Bounds on the magnetization of the t–J model on a branched chain with three sites per cell at n = 5/9

Spin-½ electrons move on an infinite one-dimensional lattice with sites A, B and C in each cell, and the operators c are projected so that no site is doubly occupied. Each cell's bonds, with the far end's cell offset in brackets, are of three types:
  α: A–B
  β: A–C
  γ: B–B(1)
Coordination numbers are 2 for A, 3 for B, and 1 for C.

  H = Σ_bonds [−t T_ij + J(S_i·S_j − (1/4) n_i n_j)],

with T_ij = Σ_σ (c†_iσ c_jσ + h.c.), n_i = n_i↑ + n_i↓ and S_i the spin at i. Here t = 1 and J = 1. There are n = 5/9 electrons per site, or 5/3 per cell. Let m be twice the total Sᶻ per site, and e(m) the lowest energy per site at that m. How large can m be in a ground state, with and without a field term −b m?

Bounds are rounded outwards (lower ones down, upper ones up), the lines' intercepts down and trial values Φ up. Percentages come from the printed numbers, and the percentage of saturation is rounded up.

Lower bounds come from Anderson's argument. In a symmetry-averaged state equivalent terms have equal means, so one cell of H − μ Σ n_i − 2bSᶻ has the same mean as any cluster operator h with the same total coefficient for each type of term. That mean is at least the lowest level of h over all particle numbers. The coefficients are optimized on the sites B0 A1 B1 C1 B2, and then on A0 B0 C0 A1 B1 C1 A2 B2 C2, there with T_ij and S_i·S_j allowed on further pairs, in 4 s a point. Sites are named by position, so B1 is site B of cell 1. Upper bounds are from matrix-product states of bond dimension up to 56. The gap between the two is given relative to the energy 0.6845 that the lowest trial state gains over uncorrelated sites, filled at random. These have energy −0.0772.

At m = 1/9, with sites numbered from 1 as listed, the coefficients on five sites, at μ = −0.427 and b = 0.014, round to
  h = −T_23 − T_24 − (T_13 + T_35)/2 + S_2·S_3 + S_2·S_4 + (S_1·S_3 + S_3·S_5)/2 − 0.25 n_2 n_3 − 0.25 n_2 n_4 − 0.25(n_1 n_3 + n_3 n_5)/2 + 0.427 n_2 + 0.072(n_1 + n_5)/2 + 0.355 n_3 + 0.427 n_4 − 0.028 Sᶻ_2 + 0.078(Sᶻ_1 + Sᶻ_5)/2 − 0.106 Sᶻ_3 − 0.028 Sᶻ_4.
With 0, 1, 2, … electrons the lowest levels are about 0.00, −1.17, −1.723, −1.724, −1.59, −0.91. The proved minimum gives e ≥ [−1.7239 − 0.427 × 5/3 + 0.014 × 1/3]/3 = −0.8103.

At m = 4/9, the coefficients on five sites, at μ = −0.44 and b = 0.62, round to
  h = −T_23 − T_24 − (T_13 + T_35)/2 + S_2·S_3 + S_2·S_4 + (S_1·S_3 + S_3·S_5)/2 − 0.25 n_2 n_3 − 0.25 n_2 n_4 − 0.25(n_1 n_3 + n_3 n_5)/2 + 0.44 n_2 + 0.32(n_1 + n_5)/2 + 0.12 n_3 + 0.44 n_4 − 1.24 Sᶻ_2 − 0.64(Sᶻ_1 + Sᶻ_5)/2 − 0.6 Sᶻ_3 − 1.24 Sᶻ_4.
The levels are about 0.00, −1.68, −2.256, −2.259, −2.10, −1.36. The proved minimum gives e ≥ [−2.2587 − 0.44 × 5/3 + 0.62 × 4/3]/3 ≥ −0.7218. A separate certificate, not shown, has less rounded coefficients, and its own minimum over all particle numbers gives −0.7213.

The table's other lower bounds, including all those on 9 sites, come from separate certificates that are not shown. Unless stated otherwise, what follows uses the better lower bound in each row. Full polarization is m = 5/9. Each certificate holds at every m, as a line of slope b below e(m).
m | lower bound, 5 sites | lower bound, 9 sites | upper bound | gap | the better bound's line
0 | −0.8111 | −0.7902 | −0.7617 | 4.2% | −0.7902
1/9 | −0.8103 | −0.7898 | −0.7616 | 4.1% | −0.7924 + 0.023m
2/9 | −0.8079 | −0.7835 | −0.7482 | 5.2% | −0.8002 + 0.075m
1/3 | −0.7875 | −0.7723 | −0.7274 | 6.6% | −0.924 + 0.455m
4/9 | −0.7213 | −0.7043 | −0.6801 | 3.5% | −0.9923 + 0.648m
5/9 | −0.6492 | −0.6295 | −0.6103 | 2.8% | –
At full polarization any large enough b will do, so no line is listed.

Without a field, no line may lie above a trial energy at the ground state's m. Here the state with m = 0 reaches −0.7617, so m ≤ (−0.7617 + 0.9923)/0.648 ≤ 0.36. That is 65% of saturation at most. By convexity and spin reversal e(0) is the minimum, so full polarization costs at least −0.6295 + 0.7617 = 0.1322 and at most −0.6103 + 0.7902 = 0.1799 per site. To beat the state with m = 4/9, saturation needs b ≥ (−0.6295 + 0.6801)/(1/9) ≥ 0.455.

In a field, m minimizes e − bm. A line a + sm and a trial value Φ of e − bm then require a + (s − b)m ≤ Φ.
  At b = 0.1 the state with m = 1/9 reaches −0.7727, so m ≤ (−0.7727 + 0.9923)/(0.648 − 0.1) ≤ 0.41.
  At b = 0.3 the state with m = 1/3 reaches −0.8274, so m ≥ (−0.8274 + 0.7924)/(0.023 − 0.3) ≥ 0.12 and m ≤ (−0.8274 + 0.9923)/(0.648 − 0.3) ≤ 0.48.
  At b = 0.4 the state with m = 1/3 reaches −0.8607, so m ≥ (−0.8607 + 0.8002)/(0.075 − 0.4) ≥ 0.18 and m ≤ (−0.8607 + 0.9923)/(0.648 − 0.4) ≤ 0.54.
  At b = 0.5 the state with m = 4/9 reaches −0.9023, so m ≥ (−0.9023 + 0.8002)/(0.075 − 0.5) ≥ 0.24.

Convexity also brackets the field that holds a given m between chords (lower limits under 0.01 are left out):
  m = 1/9: b ≤ (−0.7274 + 0.7898)/(2/9) ≤ 0.29
  m = 2/9: b ≤ (−0.6801 + 0.7835)/(2/9) ≤ 0.47
  m = 1/3: b ≤ (−0.6103 + 0.7723)/(2/9) ≤ 0.73
  m = 4/9: b ≥ (−0.7043 + 0.7274)/(1/9) ≥ 0.20 and b ≤ (−0.6103 + 0.7043)/(1/9) ≤ 0.85